Ground-state positivity for a compass model on a star with four arms

Each site has a spin ½ with Pauli matrices X, Y, Z, and a string is a product of these. Without a trial state, bound ⟨O⟩ from below in every ground state, for
  (a) H = Z₁Z₂ + Y₁Y₃ + X₁X₄ + X₁X₅
    O = −Z₁Z₂
  (b) H = −Y₁Y₂ − X₁X₃ − Z₁Z₄ − X₁X₅
    O = X₁X₃

Lower bounds are rounded down. Percentages come from the rounded numbers as printed.

(a) No operator A can lower a ground state's energy E₀, so ⟨A†[H, A]⟩ = ⟨A†(H − E₀)A⟩ ≥ 0. Write Re for the Hermitian part. Squares have nonnegative means in any state. A commutator with H has mean 0 in any eigenstate. Take
  A₁ = 5X₁X₅ − 2iY₁Z₂X₅ + 2iZ₁Y₃X₅
    [H, A₁] = 10iY₁Z₂X₅ − 8X₁X₅ − 10iZ₁Y₃X₅ + 4Z₁Z₂X₄X₅ + 4Y₁Y₃X₄X₅ + 4Z₁Z₂ + 4Y₁Y₃
    Re(A₁†[H, A₁]) = −80 − 66Z₁Z₂ − 66Y₁Y₃ − 16X₁X₄ − 16X₁X₅
  A₂ = 10Y₁ + 4iX₁Z₂ + 5Y₃ − 8iZ₁X₅
    A₂†A₂ = 205 + 80Z₁Z₂ + 100Y₁Y₃ + 160X₁X₅
  i[H, X₁Z₂Y₃]/2 = −Y₁Y₃ + Z₁Z₂, whose mean is 0
  i[H, Y₁Z₂X₄]/2 = X₁X₄ − Z₁Z₂ − Z₁Z₂X₄X₅, whose mean is 0
  i[H, Y₁Z₂X₅]/2 = X₁X₅ − Z₁Z₂X₄X₅ − Z₁Z₂, whose mean is 0
Let W = 5Re(A₁†[H, A₁]) + A₂†A₂ − 230(i[H, X₁Z₂Y₃]/2) + 80(i[H, Y₁Z₂X₄]/2) − 80(i[H, Y₁Z₂X₅]/2), and compare it with O term by term:
operator | coefficient in W | in 480·O
Z₁Z₂ | 5·(−66) + 80 − 230 + 80·(−1) − 80·(−1) = −480 | −480
Y₁Y₃ | 5·(−66) + 100 − 230·(−1) = 0 | 0
X₁X₄ | 5·(−16) + 80 = 0 | 0
X₁X₅ | 5·(−16) + 160 − 80 = 0 | 0
Z₁Z₂X₄X₅ | 80·(−1) − 80·(−1) = 0 | 0
1 | 5·(−80) + 205 = −195 | 0
So 480·O = W + 195. As ⟨W⟩ ≥ 0, ⟨O⟩ ≥ 13/32 ≥ 0.4062.

Numerically (uncertified) the least mean is 0.408, of which the bound proves over 99%.

(b) Take
  A₁ = 9Y₃ + 5iX₁Z₃ − 3Y₁Y₂Y₃ − 3Z₁Y₃Z₄ − X₁Y₃X₅
    [H, A₁] = −10Z₁Y₂Z₃ − 10Y₃ + 4iZ₁Y₂Y₃X₅ − 18iX₁Z₃ + 10Y₁Z₃Z₄ + 2iZ₃X₅ − 4iY₁Y₃Z₄X₅
    Re(A₁†[H, A₁]) = −180 + 76Y₁Y₂ + 154X₁X₃ − 36X₃X₅ + 76Z₁Z₄ + 44X₁X₅ − 4Y₁Y₂X₃X₅ − 4Z₁X₃Z₄X₅
  A₂ = 10 − 5X₁X₃ − 5Y₁Y₂ − 5Z₁Z₄ − 2X₁X₅ + X₃X₅
    A₂² = 180 − 104X₁X₃ − 100Y₁Y₂ − 100Z₁Z₄ − 50X₁X₅ + 40X₃X₅ − 10Y₁Y₂X₃X₅ − 10Z₁X₃Z₄X₅
  i[H, Z₁Y₂X₃]/2 = X₁X₃ − Y₁Y₂ − Y₁Y₂X₃X₅, whose mean is 0
  i[H, Y₁X₃Z₄]/2 = Z₁Z₄ − X₁X₃ + Z₁X₃Z₄X₅, whose mean is 0
Let W = 9Re(A₁†[H, A₁]) + 8A₂² − 116(i[H, Z₁Y₂X₃]/2) + 116(i[H, Y₁X₃Z₄]/2):
operator | in W | in 322·O
X₁X₃ | 9·154 + 8·(−104) − 116 + 116·(−1) = 322 | 322
Y₁Y₂ | 9·76 + 8·(−100) − 116·(−1) = 0 | 0
X₃X₅ | 9·(−36) + 8·40 = −4 | 0
Z₁Z₄ | 9·76 + 8·(−100) + 116 = 0 | 0
X₁X₅ | 9·44 + 8·(−50) = −4 | 0
Y₁Y₂X₃X₅ | 9·(−4) + 8·(−10) − 116·(−1) = 0 | 0
Z₁X₃Z₄X₅ | 9·(−4) + 8·(−10) + 116 = 0 | 0
1 | 9·(−180) + 8·180 = −180 | 0
So 322·O = W + 180 + 4X₃X₅ + 4X₁X₅. As ⟨W⟩ ≥ 0 and no string's mean exceeds 1 in size, ⟨O⟩ ≥ (180 − 4 − 4)/322 = 86/161 ≥ 0.5341.

Numerically the least mean is 0.816, of which the bound proves 65%.